Ground-space overlaps and the gap of a qutrit chain with a matrix-product ground state

On an infinite chain with the states |0⟩, |1⟩, |2⟩, Ω has amplitudes ⋯A(s₁)A(s₂)⋯, where
A(0) = [[0,1,0], [1,0,1], [0,−1,0]]
A(1) = [[0,1,0], [1,0,−1], [0,1,0]]
A(2) = [[1,0,1], [0,1,0], [1,0,1]]
In H = Σhᵢ, each h projects 3 adjacent sites on the kernel of their density matrix in Ω. Bound the bulk gap Δ.

All bounds are rounded outwards (lower ones down, upper ones up). Percentages come from the printed bounds.

The entries of A(s₁)A(s₂)A(s₃) give the 3-site states that occur in Ω:
(1,1): 2|002⟩ + |020⟩ + |021⟩ + 2|102⟩ + |120⟩ + |121⟩ + 2|210⟩ + 2|211⟩ + 4|222⟩
(1,2): 2|001⟩ + 2|010⟩ + |022⟩ + 2|101⟩ + 2|110⟩ + |122⟩ + 2|212⟩ + 4|221⟩
(1,3): 2|002⟩ + |020⟩ − |021⟩ + 2|102⟩ + |120⟩ − |121⟩ + 2|210⟩ − 2|211⟩ + 4|222⟩
(2,1): 2|010⟩ + 2|011⟩ + 4|022⟩ + 2|100⟩ + 2|101⟩ + 2|202⟩ + |220⟩ + |221⟩
(2,2): 2|012⟩ + 4|021⟩ + 2|102⟩ + 2|201⟩ + 2|210⟩ + |222⟩
(2,3): 2|010⟩ − 2|011⟩ + 4|022⟩ + 2|100⟩ − 2|101⟩ + 2|202⟩ + |220⟩ − |221⟩
(3,1): −2|002⟩ − |020⟩ − |021⟩ + 2|102⟩ + |120⟩ + |121⟩ + 2|210⟩ + 2|211⟩ + 4|222⟩
(3,2): −2|001⟩ − 2|010⟩ − |022⟩ + 2|101⟩ + 2|110⟩ + |122⟩ + 2|212⟩ + 4|221⟩
(3,3): −2|002⟩ − |020⟩ + |021⟩ + 2|102⟩ + |120⟩ − |121⟩ + 2|210⟩ − 2|211⟩ + 4|222⟩
They span 9 of 27 dimensions. Products of length 2 span all 3×3 matrices and 3 sites have exactly 9 zero-energy states. So on any longer stretch those differ only by their end indices, and Ω is the infinite chain's only one.

Lower bounds. Let εₘ be the least nonzero level of m consecutive terms with open ends. Terms more than 2 apart commute, so their products are ≥ 0, and ‖h‖ ≤ 1. Squaring the block and adding its translates, as Knabe did, then gives Δ ≥ (mεₘ − 2²)/(m − 2), which no length below makes positive. A semidefinite program also finds a γ for which H² − γH splits into positive m-term pieces and positive distant products, so Δ ≥ γ.
m | largest matrix | εₘ ≥ | unknowns in the program | γ | seconds
3 | 51 | 0.4200 | 452 | 0.0936 | 0.2
4 | 141 | 0.3508 | 4202 | 0.241 | 19
5 | 393 | 0.3616 | – | not run | 0.6

The transfer map E(X) = ΣA(s)XA(s)ᵀ is [[1,1,2,1,1], [1,1,0,1,1], [2,0,1,0,2], [1,1,0,1,1], [1,1,2,1,1]] on X₁₁,X₁₃,X₂₂,X₃₁,X₃₃ and [[1,2,0,1], [2,1,1,0], [0,1,1,−2], [1,0,−2,1]] on X₁₂,X₂₁,X₂₃,X₃₂. From x²(x² − 2x − 4)²(x³ − 5x² − 4x + 16) = 0 its top eigenvalue is λ = 5.176, with left eigenvector L = [[1,0,0.6298], [0,0.9580,0], [0.6298,0,1]] and right R = [[1,0,0.6298], [0,0.9580,0], [0.6298,0,1]]. The next in modulus is 3.24, so the correlation length is 2.13.

Inner products of n-site ground states are entries of Eⁿ, here block by block:
E²: [[8,4,6,4,8], [4,4,4,4,4], [6,4,9,4,6], [4,4,4,4,4], [8,4,6,4,8]]; [[6,4,0,2], [4,6,2,0], [0,2,6,−4], [2,0,−4,6]]
E³: [[36,24,38,24,36], [24,16,20,16,24], [38,20,33,20,38], [24,16,20,16,24], [36,24,38,24,36]]; [[16,16,0,8], [16,16,8,0], [0,8,16,−16], [8,0,−16,16]]
They fix δ = ‖G_XY G_YZ − G_XYZ‖, where G projects on the zero-energy states of adjacent stretches X, Y, Z. Following Fannes, Nachtergaele and Werner, cover the chain by blocks XY of m terms, s = |X| = |Z| sites apart. Each is at least εₘ(1 − G), and those projectors add up to an operator with gap at least 1 − 2δ. Averaging over the s placements gives Δ ≥ (s/m)εₘ(1 − 2δ):
3+2+3 sites: δ ≤ 0.419, Δ ≥ (3/3)·0.4200·0.162 ≥ 0.0680
3+3+3 sites: δ ≤ 0.264, Δ ≥ (3/4)·0.3508·0.472 ≥ 0.124
4+3+4 sites: δ ≤ 0.25, Δ ≥ (4/5)·0.3616·0.5 ≥ 0.144
Nachtergaele's martingale method instead sorts an excitation by the leftmost site Z at which it leaves the ground space. If YZ has n sites and m terms, X is infinite and δ√n < 1, then Δ ≥ εₘ(1 − δ√n)²/m:
∞+4+1 sites: δ ≤ 0.208, δ√5 ≤ 0.466, Δ ≥ 0.4200·0.534²/3 ≥ 0.0399
∞+5+1 sites: δ ≤ 0.13, δ√6 ≤ 0.319, Δ ≥ 0.3508·0.681²/4 ≥ 0.0406
∞+6+1 sites: δ ≤ 0.0811, δ√7 ≤ 0.215, Δ ≥ 0.3616·0.785²/5 ≥ 0.0445

One site has density matrix [[0.1995,0,0], [0,0.1995,0], [0,0,0.6010]]. A single mode Σₓe^(ikx)(Oₓ − ⟨O⟩)Ω is orthogonal to Ω, so Δ is at most its energy f/S, where f and S are the Fourier sums over all x of ⟨O₀†HOₓ⟩ and of the connected Cₓ = ⟨O₀†Oₓ⟩. Cₓ and S come from unrounded values. Leaving out each O that repeats a bound:
O | ⟨O⟩ | C₀, C₁, C₂ | f | k | S | Δ ≤
|0⟩⟨0| | 0.200 | 0.160, −0.0155, −0.00532 | 0.3065 − 0.1100 cos k − 0.03616 cos 2k | 0 | 0.1132 | 1.42
|0⟩⟨1| | 0 | 0.200, 0.0369, 0 | 0.360 + 0.0751 cos k − 0.0139 cos 2k | 0 | 0.273 | 1.55
|0⟩⟨2| | 0 | 0.601, 0.0628, 0.0314 | 1.0054 − 0.42300 cos k − 0.20149 cos 2k | 0 | 0.90239 | 0.423
|2⟩⟨0| | 0 | 0.200, 0.0628, 0.0314 | 0.338 + 0.0485 cos k − 0.0284 cos 2k | 0 | 0.501 | 0.715
Optimizing a plane wave of one tensor that replaces the A's on 1, 2, 3, 4 sites (18, 54, 162, 486 parameters, 2 s) gives Δ ≤ 0.311, 0.311, 0.298, 0.297 at k = 0.

So 0.241 ≤ Δ ≤ 0.297, a width of 19% of the upper bound. Overlapping blocks reach 48% of the upper bound, and the martingale method 15%.